The C1–C2 spin correlation in [CH₂CHCHNH₂]⁺ from density matrices under an energy cap

C₃H₆N⁺ is the planar all-trans zigzag CH₂–CH–CH–NH₂, numbered 1 to 4 in that order. Its chain bonds lie in the yz plane at ±30° to +y, with the even atoms towards +z, and all its angles are 120°. It has C1–C2 = 1.36, C2–C3 = 1.43, C3–N4 = 1.30, C–H = 1.09 and N–H = 1.01 Å. Ĥ is the Coulomb Hamiltonian of 4 π electrons (26 more are frozen) in 4 orbitals: π₁² π₂² of Hartree–Fock (RHF) in cc-pVDZ, and the 2 virtual π combinations closest to the STO-3G space. Its rounded integrals define a finite-basis problem, not the continuum one. Energies are in mEh, with totals counted from E(RHF) = −171.312 Eh. The Fock levels are π₁ −753 (60% on N4), π₂ −582 (48% on C2), π₃ −67 (43% on C3) and π₄ 141 (42% on C2). Percentages are uncertified weights of orbitals on atoms and, below, of vectors in excitations i → a of the RHF determinant (only the largest are listed).

ψ is the lowest of 20 ¹A′ states (in Cs), and A is the C1–C2 spin correlation, the scalar product of the π spins on the two atoms. Operators are projected on these states. Atomic orbitals are the valence STO-3G functions, projected on the active orbitals and Löwdin-orthogonalized. Enclose ⟨A⟩ in ψ by semidefinite programs over the 86 elements of the one- and two-electron density matrices, given the electron number N, the spin S and an upper bound U on the energy. Bounds are rounded outwards. Widths are taken from the printed bounds; other table entries, intermediate steps and diagnostics use unrounded values.

On the ¹A′ states, verified factorizations give A₋ = −0.75 ≤ A ≤ A₊ = 0.25. Every state has ⟨O†O⟩ ≥ 0 for O ~ aa (D), a†a† (Q) and a†a (G), and ⟨O†O + OO†⟩ ≥ 0 for aaa (T1) and a†aa (T2). For O ~ a†a that keep its spin and spatial symmetry, the eigenstate ψ also obeys 6 Brillouin equations ⟨[Ĥ, O]⟩ = 0 (B) and, being the lowest, stability, ⟨[O†, [Ĥ, O]]⟩ ≥ 0 (St). So ⟨A⟩ lies between the extremes of A over all density matrices that pass these tests and have ⟨Ĥ⟩ ≤ U; no gap is needed. With U = −37.26, from full CI, verified dual solutions give these intervals, whose widths are in units of 0.120, the distance from RHF's −0.289 to the uncertified true −0.409:
conditions | largest block | seconds | energy ≥ | ⟨A⟩ | width
D and occupations ≤ 2 | 10 | 0.16 | −634 | [−0.74, 0.20] | 7.8
DQ | 10 | 0.15 | −53 | [−0.55, −0.28] | 2.3
DQG | 16 | 0.24 | −39.1 | [−0.452, −0.365] | 0.72
DQG + B | 16 | 0.25 | −39.1 | [−0.443, −0.374] | 0.58
DQG + T1 + T2 | 64 | 1.1 | −37.265 | [−0.4111, −0.4065] | 0.038
DQG + T1 + T2 + B | 64 | 1.2 | −37.265 | [−0.4106, −0.4070] | 0.030

B removes 21% of the DQG width. It cannot raise the energy bound, since the relaxed set is closed under orbital rotations. T1 and T2 take the distance from that bound to U from 1.84 to 0.005, for which a square-root law predicts a width of 0.087×√(0.005/1.84) ≈ 0.0045; it is 0.0046. Keeping occupations between 0 and 2, DQG + B gives [−0.46, −0.34] without D, [−0.45, −0.33] without Q and [−0.53, −0.30] without G.

On states of this N and S, with the squares O†O sorted by O's spin, the DQG certificates read, with rounded multipliers, A + 0.452 ⪰ 0.0119(U − Ĥ) + squares, whose mean in ψ includes 31% from singlet G, 23% from triplet G and 20% from singlet D; and −0.365 − A ⪰ 0.0124(U − Ĥ) + squares, whose mean in ψ includes 28% from singlet Q, 25% from singlet G and 24% from triplet G. DQG's extreme one-electron density matrices (uncertified) differ most in:
element | at the minimum | in ψ | at the maximum
π₂–π₃ | 0.128 | 0.077 | 0.010
π₂ | 1.899 | 1.933 | 1.952
π₁–π₃ | 0.030 | 0.041 | 0.068
π₄ | 0.060 | 0.038 | 0.029
The minimum has |⟨[Ĥ, O]⟩| = 38 for the rotation of π₂ into π₃, and a violated doublet T2 condition, led by a†(π₂) a(π₃) a(π₁). The maximum has |⟨[Ĥ, O]⟩| = 42 for the rotation of π₂ into π₃, and a violated doublet T2 condition, led by a†(π₃) a(π₄) a(π₁).

Looser caps give these intervals, beside the extremes over genuine states under the same cap:
cap U | all ¹A′ states (uncertified) | DQG | DQG + B | DQG + B + St
none | – | [A₋, A₊] | [A₋, A₊] | [A₋, A₊]
0 (RHF) | [−0.59, −0.20] | [−0.60, −0.19] | [−0.57, −0.23] | [−0.57, −0.23]
−36.2 (CISD) | [−0.443, −0.374] | [−0.47, −0.35] | [−0.451, −0.364] | [−0.451, −0.364]
−37.26 (full CI) | [−0.4110, −0.4066] | [−0.452, −0.365] | [−0.443, −0.374] | [−0.443, −0.374]

The RHF value, −0.28889, is first excluded by DQG, and DQG + T1 + T2 + B proves that correlation in this space lowers ⟨A⟩ by 0.1181 to 0.1218. ⟨A⟩ is negative, as DQ is the first to prove. Since separable states of two orbitals cannot go below −1/4, these two are entangled.